29 particles with the Gaussian core exp(−4r²) in a periodic 2D cell

29 identical classical particles lie in a periodic cell of area 29, which is a rhombus with cos γ = 1/4. They and their images interact by v(r) = exp(−4r²). Enclose e₀, the least value of the energy per particle e.

Bounds, including those on the frustration, are rounded outwards (lower ones down, upper ones up). Gaps come from the printed bounds.

The edges are 5.473, 5.473, and the wave exp(2πik·x) with indices (n₁ n₂) has k² = q/56.158, where q = 2n₁² + 2n₂² − n₁n₂. Take Ewald's split v = s + w with s = v and w = 0, as this Gaussian is narrow, and let a hat denote the Fourier transform. Then e = b + ½ Σ s(r) + ½ Σ m ŵ(k). The first sum is over a particle's partners and images, averaged over particles, and the second over k ≠ 0, with m = |Σ exp(2πik·x)|²/841. The constant is b = [ŵ(0) − w(0)]/2 = 0. Both sums are nonnegative, so e₀ ≥ 0.

A Bravais lattice fits if its reciprocal basis has integer indices with determinant ±29. The best found are:
basis | q | first three r (partners) | ½ Σ s | e, at most
(5 −1) (4 5) | 57, 62 | 1.007 (2), 1.051 (2), 1.194 (2) | 0.03270 | 0.03270
(5 3) (3 −4) | 53, 62 | 0.971 (2), 1.051 (2), 1.28 (2) | 0.03650 | 0.03650
(5 2) (2 −5) | 48, 68 | 0.925 (2), 1.1 (2), 1.301 (2) | 0.04184 | 0.0419
(1 5) (6 1) | 47, 68 | 0.915 (2), 1.1 (2), 1.348 (2) | 0.0439 | 0.0439
None of 304 numerical descents beats the first.

Following Delsarte and Yudin, move a function g(x) = Σ g_k cos(2πk·x)/29 from the first sum to the second. Both stay nonnegative if g lies below s summed over images and g_k ≥ −ŵ(k), and the bound rises by [g₀ − g(0)]/2. Linear programs find g, and Taylor bounds on boxes prove the inequality. Gaps are relative to the 0.0327 between b and the upper bound. The relaxed (dual) optimum can give an unused wave an impossible m ≤ −0.002, and the first with k² < 5.5 is named.
q up to | waves | lower bound | gap | violated | seconds
18 | 30 | 0.0038 | 88% | m(2 −2) = −0.82 | 0.2
32 | 58 | 0.0221 | 32% | m(4 −1) = −0.34 | 0.4
62 | 102 | 0.02901 | 11% | m(6 −1) = −0.19 | 0.4
125 | 202 | 0.02956 | 9.6% | m(6 −4) = −0.19 | 1.3
188 | 306 | 0.03009 | 8.0% | m(10 1) = −0.029 | 1.1
282 | 464 | 0.03010 | 8.0% | m(9 −6) = −0.041 | 1.3
So 0.03010 ≤ e₀ ≤ 0.03270.

Some waves of the best certificate, with m averaged over those related by symmetry (uncertified; 0 means zero within the solvers' tolerance):
indices | number | q | k | g_k | m, relaxed | m, trial
(1 0) | 4 | 2 | 0.189 | 0.234 | 0 | 0
(1 1) | 2 | 3 | 0.231 | 0.219 | 0 | 0
(1 −1) | 2 | 5 | 0.298 | 0.193 | 0 | 0
(3 −3) | 2 | 45 | 0.895 | 0.0031 | 0 | 0
(5 1) | 4 | 47 | 0.915 | 0.0025 | 0 | 0
(4 −2) | 4 | 48 | 0.925 | 0.0021 | 0 | 0
(4 4) | 2 | 48 | 0.925 | 0.0026 | 0 | 0
(5 2) | 4 | 48 | 0.925 | 0.0013 | 0 | 0
(5 0) | 4 | 50 | 0.944 | 0.0014 | 0 | 0
(5 3) | 4 | 53 | 0.971 | 0 | 0.012 | 0
(5 −1) | 4 | 57 | 1.007 | 0 | 0.14 | 0.50
(4 −3) | 4 | 62 | 1.051 | 0 | 0.19 | 0
(5 4) | 4 | 62 | 1.051 | 0 | 0.34 | 0.50
(5 −2) | 4 | 68 | 1.100 | 0 | 0.22 | 0
(6 1) | 4 | 68 | 1.100 | 0 | 0.16 | 0
(6 2) | 4 | 68 | 1.100 | 0 | 0.20 | 0
(6 0) | 4 | 72 | 1.132 | 0 | 0.18 | 0
(6 3) | 4 | 72 | 1.132 | 0 | 0.075 | 0
(5 5) | 2 | 75 | 1.156 | 0.00017 | 0 | 0
(4 −4) | 2 | 80 | 1.194 | 0.00089 | 0 | 0
(6 −1) | 4 | 80 | 1.194 | 0.00036 | 0 | 0.50
Over all waves, and from unrounded values, the trial's ½ Σ (ŵ + g_k) m is 29% of the gap, with 14% from (6 −1), and its pairs' s − g is the rest.

The infinite triangular crystal has e = 0.029597. This cell provably frustrates it, by between 0.00050 and 0.0032 per particle.